Lower bounds from spin-reflection positivity for a seven-site cluster with 16 bonds in the attractive Hubbard model

The seven sites have one orbital each, and the 16 bonds are 1–2–3–4–5–6, 1–3, 1–4, 1–5, 1–6, 2–4, 2–5, 2–6, 3–5, 3–6, 3–7 and 4–6. The Hamiltonian is H = −t Σ hᵢⱼ + Σ εᵢnᵢ + U Σ nᵢ↑nᵢ↓, where hᵢⱼ = Σσ (c†ᵢσ cⱼσ + h.c.) hops along a bond. Here t = −1 and U = −8, so energies are in units of |t|. The site energy εᵢ is 2 on sites 1, 2, 4, 5 and 6, and 0 elsewhere.

E(N) is the lowest energy of this finite lattice model with N electrons. We certify E(6) and its even neighbours.

Bounds are rounded outwards (lower ones down, upper ones up), unless marked ≈. Differences and percentages come from the printed numbers.

Every multiplet of 6 electrons has a state with three of each spin. Its amplitudes form a 35×35 matrix W, indexed by the up and down occupations a and b. H acts as L(W) = TW + WT + D∘W, where T is the one-body operator for three spinless fermions, ∘ multiplies entries and D(a, b) = −8a·b. So D is minus a Gram matrix.

Replacing a Hermitian W by |W| can't raise that term and changes no other, so some lowest state has W₀ ⪰ 0 (Lieb). If W ≻ 0 and L(W) ⪰ eW, then E(6) tr(W₀W) = tr(W₀L(W)) ≥ e tr(W₀W). This matrix form of Barta's bound needs only 35×35 factorizations for 1,225 amplitudes. The one-electron levels are −1.394, 0.637, 1 (four times) and 6.757. W = 1 has L(W) = 2T − 24, so the lowest three give e ≈ 2×(0.243) − 24 = −23.514. The best determinant found gives −21.40156 and a converged Lanczos vector −21.80296. Errors below are measured from the latter, as shares of the correlation energy between the two, 0.40140.

The matrix exp(−βT) is a number-projected BCS state, and multiplying its entries by exp(−gD), a Gutzwiller factor, keeps it positive. With tr W² = 1 and δ = 10⁻⁷ added to the diagonal, the largest e and the Rayleigh quotient bracket E(6) (a dash is below −100):

β | g = 0 | g = 0.05 | g = 0.1 | g = 0.2 | g = 0.3
0.1 | [−22.38, −18.4] | [−22.70, −17.9] | [−23.0, −17.4] | [−23.3, −16.7] | [−23.4, −16.3]
0.2 | [−24.3, −19.4] | [−22.24, −19.2] | [−22.59, −18.7] | [−23.1, −17.7] | [−23.4, −17.1]
0.3 | [−39, −19.5] | [−22.03, −19.8] | [−22.38, −19.4] | [−23.0, −18.4] | [−23.4, −17.7]
0.5 | [–, −19.3] | [−25.0, −20.2] | [−22.18, −20.2] | [−23.0, −19.2] | [−23.4, −18.5]
1 | [–, −19.1] | [−28.5, −20.5] | [−22.08, −20.83] | [−23.0, −20.1] | [−23.6, −19.4]
2 | [–, −19.6] | [−33, −20.98] | [−24.7, −21.25] | [−23.2, −20.6] | [−23.9, −19.9]

The best lower bound here, at β = 0.3 and g = 0.05, errs by 57%, and the best upper bound, at β = 2 and g = 0.1, by 138%. The latter state's own lower bound is worse than that of W = 1. Lanczos vectors grown from W = 1 needn't be positive, so δ is tuned for their lower bounds.

steps | least eigenvalue of W | δ | E(6) ≥ | error | E(6) ≤ | error
4 | −0.05 | 0.3 | −22.51 | 176% | −20.868 | 233%
8 | 0.001 | 0.01 | −22.14 | 84% | −21.8004 | 0.64%

After 14 Lanczos steps, W's eigenvalues begin 0.490, 0.490, 0.490, 0.490 and 0.188. With δ = 10⁻⁷ it proves −21.80299 ≤ E(6) ≤ −21.80296, in <0.01 s. Other sectors go the same way.

N | size of W | free electrons | E(N) ≥ | E(N) ≤ | E(N) − E(N − 2)
2 | 7 | −2.788 | −9.0092 | −9.0091 | –
4 | 21 | −1.514 | −16.7126 | −16.7125 | [−7.7035, −7.7033]
6 | 35 | 0.486 | −21.8030 | −21.8029 | [−5.0905, −5.0903]
8 | 35 | 2.486 | −26.7799 | −26.7798 | [−4.9770, −4.9768]
10 | 21 | 4.486 | −31.5851 | −31.5850 | [−4.8053, −4.8051]

So at N = 6 the next pair costs 0.1133 to 0.1137 more than the last, against 0.000 for free electrons.